Relaxation rate of a birth–death process with inflow

A count n = 0, 1, 2, … rises by one at rate b(n) = 8 (inflow) and falls by one at rate d(n) = 0.1n(n − 1) + 4 min(n, 5) (pairwise competition + service). Bound the generator's gap Δ, with no cut-off on n.

Bounds are rounded outwards (lower ones down, upper ones up), and the constant B in Hardy's inequality is rounded up. Percentages come from the printed bounds.

For any observable f, the differences f(n+1) − f(n) decay under a tridiagonal matrix whose row n is −d(n), a(n) = b(n) + d(n+1), −b(n+1). Constants drop out, so its lowest level is Δ. A positive trial vector with successive ratios v(n) gives Chen's Barta-type bound Δ ≥ inf κ(n), κ = a(n) − d(n)/v(n−1) − b(n+1)v(n).
With v = 1, κ = 0.2n for n ≥ 5, and runs 4, 4.2, 4.4, 4.6, 4.8, 1, 1.2, 1.4, …. Its least value is at n = 5, so Δ ≥ 1.
With v = 7/6, κ = (3n² + 39n + 320)/210 for n ≥ 5, and runs 8/3, 3.44, 89/21, 76/15, 5.92, 59/21, …. Its least value is at n = 0, so Δ ≥ 8/3.

From π(n+1)/π(n) = b(n)/d(n+1), the equilibrium π runs 0.1412, 0.2824, 0.2755, 0.1749, 0.0813, 0.0296, 0.0103, 0.0034, …, with median 2. Hardy's inequality gives Δ ≥ 1/(4B), where B is the largest product of a tail's probability and the resistance Σ1/(πb) between it and the median. From the unrounded π, the largest on each side are 0.141 × 1.33 for n ≤ 0 and 0.126 × 1.17 for n ≥ 4. So Δ ≥ 1/(4 × 0.188) ≥ 1.32.

To force κ ≥ x, take p(n) = b(n+1)v(n) from the pivots p(n) = a(n) − x − b(n)d(n)/p(n−1):
n | b | d | a | p at x = 4.1, rounded down | at 4.2, up
0 | 8 | 0 | 12 | 7.9 | 7.8
1 | 8 | 4 | 16.2 | 8.04 | 7.9
2 | 8 | 8.2 | 20.6 | 8.34 | 8.1
3 | 8 | 12.6 | 25.2 | 9.01 | 8.56
4 | 8 | 17.2 | 30 | 10.6 | 9.73
5 | 8 | 22 | 31 | 10.2 | 8.72
6 | 8 | 23 | 32.2 | 10 | 6.9
7 | 8 | 24.2 | 33.6 | – | 1.35
8 | 8 | 25.6 | 35.2 | – | −120
As p(6) ≥ (5/4)b(7), continue with v = 5/4. Then κ(7 + j) − 4.1 ≥ 0.02j² + 0.46j + 0.14 ≥ 0, so Δ ≥ 4.1. The pivot −120 shows that a finite block has a level at or below 4.2, so Δ ≤ 4.2.

The same two tests, with x optimized:
pivots kept | tail v | Δ ≥ | Δ ≤ | width over the best upper bound | seconds
2 | 6/5 | 3.03 | 8.07 | 122% | 0.02
4 | 4/3 | 3.70 | 5.19 | 36% | 0.03
6 | 13/10 | 4.099 | 4.44 | 8.3% | 0.02
9 | 7/6 | 4.1260 | 4.161 | 0.85% | 0.02
11 | 11/10 | 4.12775 | 4.1325 | 0.12% | 0.02
13 | 11/10 | 4.12781 | 4.12826 | 0.011% | 0.02
15 | 21/20 | 4.12783 | 4.12787 | <0.001% | 0.02

So 4.12783 ≤ Δ ≤ 4.12787, a width of under 0.001% of the upper bound. Hardy reaches 32% of that bound, and v = 7/6 reaches 65%. The test function n has ⟨b⟩/Var n ≈ 8.00/1.92, about 1.01 times that bound (uncertified).